When do the charges 9 and −10 bind the state (1,0,0)?

An electron in ℝ³ has H = −½Δ − 9/r_A + 10/r_B in atomic units, with A and B fixed R apart. In ξ = (r_A+r_B)/R and η = (r_B−r_A)/R, that state has axial angular momentum m = 0, one node in ξ and no node in η. We enclose the critical distance R* beyond which its energy E is negative.

Bounds are rounded outwards (lower ones down, upper ones up). Gaps and percentages come from the printed bounds, and the last table's shares are rounded down.

Far apart it is A's n = 2 parabolic state with n₁ = 1 and n₂ = 0, and E ≈ −81/8 + 10/R − 10/(3R²), whose first two terms cancel at R = 80/81. By scaling, a level once bound stays so as R grows. At zero energy, 2r_Ar_B·H splits into X = −∂(ξ²−1)∂ + Rξ and Y = −∂(1−η²)∂ − 19Rη. The state is bound exactly when X's second eigenvalue α and Y's lowest β have α + β < 0.
Put κ² = 2R and x = κ(ξ−1). Expand in Laguerre functions, f = e^(−x/2) Σ cₖLₖ(x). X is the diagonal κ(2k+1) + κ²/2 + ¼, plus D†D with D = x d/dx + ½. D†D is a sum of squares, Σ ¼[k·cₖ₋₁ − (k+1)cₖ₊₁]². On series Σ (2l+1)uₗPₗ(η) of Legendre polynomials, Y has the form Σ [(2l+1)(l²+l−19R)uₗ² + 19R(l+1)(uₗ−uₗ₊₁)²]. Dropping squares lowers every eigenvalue, setting coefficients to zero raises it, and the negative pivots of Gaussian elimination count a form's negative eigenvalues. Forms are shown rounded, but their pivots come from the exact ones.

Take κ = 0.88, so R = 0.3872, and drop the squares that reach k ≥ 6 or l ≥ 4. X − 4.1 leaves a tail ≥ 7.97 and
−2.583c₀² − 0.8228c₁² + 0.9372c₂² + 2.697c₃² + 4.457c₄² + 6.217c₅² + 0.25c₁² + 0.25(c₀ − 2c₂)² + 0.25(2c₁ − 3c₃)² + 0.25(3c₂ − 4c₄)² + 0.25(4c₃ − 5c₅)²,
with the pivots −2.33 (c₀), 0.427 (c₁), 4.29 (c₂), 3.68 (c₃), 6.36 (c₄), 5.67 (c₅), so α ≥ 4.1. Y + 4.1 leaves a tail ≥ 16.7 and this matrix:
l | diagonal | to l+1 | pivot
0 | 4.1 | −7.357 | 4.10
1 | 18.3 | −14.71 | 5.10
2 | 50.5 | −22.07 | 8.05
3 | 83.27 | – | 22.7
With no negative pivot, β ≥ −4.1, so R* ≥ 0.3872.

Take κ = 0.92, so R = 0.4232, and zero the coefficients with k ≥ 6 or l ≥ 4. X − 4.5 leaves the form
−2.907c₀² − 1.067c₁² + 0.7732c₂² + 2.613c₃² + 4.453c₄² + 6.293c₅² + 0.25c₁² + 0.25(c₀ − 2c₂)² + 0.25(2c₁ − 3c₃)² + 0.25(3c₂ − 4c₄)² + 0.25(4c₃ − 5c₅)² + 0.25(5c₄)² + 0.25(6c₅)²,
with the pivots −2.66 (c₀), 0.183 (c₁), 4.12 (c₂), −3.42 (c₃), 12.5 (c₄), 28.9 (c₅), so α < 4.5. Y + 4.5 leaves this matrix:
l | diagonal | to l+1 | pivot
0 | 4.5 | −8.041 | 4.50
1 | 19.5 | −16.08 | 5.13
2 | 52.5 | −24.12 | 2.11
3 | 115.5 | – | −160
With one negative pivot, β < −4.5, so R* < 0.4232.

With R tuned, longer cuts close in on R*:
Laguerre terms | Legendre terms | R* ≥ | R* < | gap/R* | time
3 | 2 | 0.209 | 0.562 | 87% | 4 ms
4 | 3 | 0.354 | 0.420 | 16% | 8 ms
6 | 4 | 0.4011 | 0.4076 | 1.6% | 10 ms
9 | 5 | 0.40578 | 0.40654 | 0.19% | 10 ms
13 | 5 | 0.40625 | 0.40637 | 0.030% | 10 ms
19 | 6 | 0.4063441 | 0.4063459 | 0.00044% | 20 ms
28 | 7 | 0.406345479 | 0.406345491 | 3.0×10⁻⁶% | 30 ms
The estimate 80/81 was 143% too large.

Past 0.406, separation at E < 0 encloses the energy:
R | E | share of −81/8, at least | large-R series
0.45 | [−0.186, −0.185] | 1.8% | −4.36
0.53 | [−0.606, −0.605] | 5.9% | −3.12
0.65 | [−1.30, −1.29] | 12% | −2.63
0.81 | [−2.19, −2.18] | 21% | −2.86
1.2 | [−3.91, −3.90] | 38% | −4.11
2 | [−5.91, −5.90] | 58% | −5.96